17 + 8 unequal charges on the sphere S² with the logarithmic repulsion −ln r

25 classical particles lie on the unit sphere in ℝ³: 17 of kind A with charge q = 1 and 8 of kind B with charge q = 6. A pair at chord distance r has the energy qq′ times −ln r. Enclose the lowest total energy E₀.

Bounds are rounded outwards (lower ones down, upper ones up). Unless stated otherwise, gaps come from the printed bounds, and shares of the gap are rounded so that they add up.

With t = x·y = 1 − r²/2, two unit charges have f(t) = −½ ln(2 − 2t). The zonal polynomials of S² are P₁ = t, P₂ = (3t² − 1)/2, P₃ = (5t³ − 3t)/2, P₄ = (35t⁴ − 30t² + 3)/8, … By the addition theorem, Σ_ij z_i z_j P_k(t_ij) ≥ 0 for any weights z.

First take z = q. Then any h = Σ c_k P_k ≤ f with c₁, c₂, … ≥ 0 gives E₀ ≥ [4225c₀ − 305h(1)]/2, as Σq = 65 and Σq² = 305. That is the Delsarte–Yudin problem for M = 845/61 ≈ 13.852 equal particles. If their low multipoles vanished, a particle's partners would have Σ t^j = M⟨t^j⟩ − 1, with the uniform average ⟨t^j⟩, that is −1, 3.6175, −1, 1.7705, −1, 0.9789, … The best h of degree m touches f at the nodes t of their Gauss or Radau rule, with weights w, and proves 152.5 Σ w f. The table uses the unrounded t and w.
m | t (w) | f(t) | lower bound
1 | −0.078 (12.85) | −0.3840 | −753
2 | −1 (3.14), 0.221 (9.71) | −0.6931, −0.2218 | −660.8
3 | −0.627 (6.14), 0.424 (6.72) | −0.5899, −0.07090 | −624.7
4 | −1 (1.28), −0.403 (6.09), 0.497 (5.49) | −0.6931, −0.5157, −0.003113 | −616.4
5 | −0.861 (2.5), −0.276 (5.31), 0.519 (5.04) | −0.6572, −0.4686, 0.01972 | −614.8

A single h touches f at the same t for all pairs, whatever their charges. Instead give pairs of the kinds a and b their own h_ab = c_ab + Σ G_k[a, b] P_k ≤ f. If the matrices G_k are positive semidefinite, each multipole term T_k = ½ Σ_ij q_i q_j G_k[a_i, a_j] P_k(t_ij) is nonnegative, and E is a constant plus Σ_pairs qq′(f − h_ab) + Σ T_k. A certificate of degree 4, checked in interval arithmetic, is
h_AA = −0.23155 + 0.6826 P₁ + 0.3089 P₂ + 0.1687 P₃ + 0.0808 P₄
h_AB = −0.23345 + 0.6452 P₁ + 0.2604 P₂ + 0.109 P₃ + 0.0341 P₄
h_BB = −0.24475 + 0.6099 P₁ + 0.2196 P₂ + 0.0725 P₃ + 0.0144 P₄
The G_k pass an exact positivity test, with determinants 3.5×10⁻⁵, 2.6×10⁻⁵, 0.00035, 7.1×10⁻⁷. The constant is qq′c_ab for each pair, less ½q² Σ_k G_k[a, a] for each particle:
E₀ ≥ 136 × (−0.23155) + 816 × (−0.23345) + 1008 × (−0.24475) − 8.5 × 1.241 − 144 × 0.9164 = −611.2041.

Semidefinite programs give the best certificates. The middle columns are the dual optimum's nearest shell with at least 0.05 partners, as t (partners), and are uncertified.
degree | A around A | A around B | B around B | lower bound | seconds
1 | 0.043 (16) | −0.038 (17) | −0.126 (7) | −752 | 0.1
2 | 0.39 (13.37) | 0.276 (12.27) | 0.145 (5.45) | −658.6 | 0.1
4 | 0.743 (9.68) | 0.561 (5.37) | 0.361 (3.87) | −611.03 | 0.2
6 | 0.845 (5.33) | 0.607 (5.4) | 0.352 (3.73) | −606.14 | 0.3
8 | 0.873 (3.58) | 0.65 (5.04) | 0.358 (3.36) | −604.387 | 0.4
13 | 0.892 (2.22) | 0.675 (5) | 0.369 (2.77) | −603.615 | 0.8
22 | 0.892 (2.22) | 0.675 (5.01) | 0.37 (2.74) | −603.613 | 1.6

The best of 800 numerical descents (point group C2) has its nearest pairs in these ranges (up to four in a row).
pairs | t (partners) | energy of all such pairs
A around A | 0.91 to 0.85 (1.76), 0.73 (0.24), 0.65 to 0.55 (1.06), 0.46 (0.24) | −33.3593
A around B | 0.73 to 0.59 (5.5), 0.38 to 0.29 (1.75), 0.16 to 0.14 (0.5), 0.01 (0.25) | −199.0687
B around B | 0.38 to 0.32 (2.5), 0.05 to 0.03 (0.75), −0.03 to −0.08 (1), −0.15 (0.25) | −371.0126
So −603.613 ≤ E₀ ≤ −603.440. Relative to the correlation energy (the 224.9 saved over random positions), the gap is 5.1% with a single h of degree 5, and with matrices 66% at degree 1, 25% at 2, 3.4% at 4, 1.2% at 6, 0.42% at 8, 0.078% at 13 and 0.077% at 22.

From unrounded values, the last gap comes from f − h on AB pairs (27%), T₇ (9%), T₆ (7%), f − h on BB pairs (7%) and other terms, each no larger (50% in all). In the degree-22 certificate, the top eigenvectors of G₁, G₂, …, times the charges, weight a B 5.53, 4.66, 3.48, 2.15, 0.84, −0.3, −1.11, −1.48 times as much as an A, against the charge ratio 6.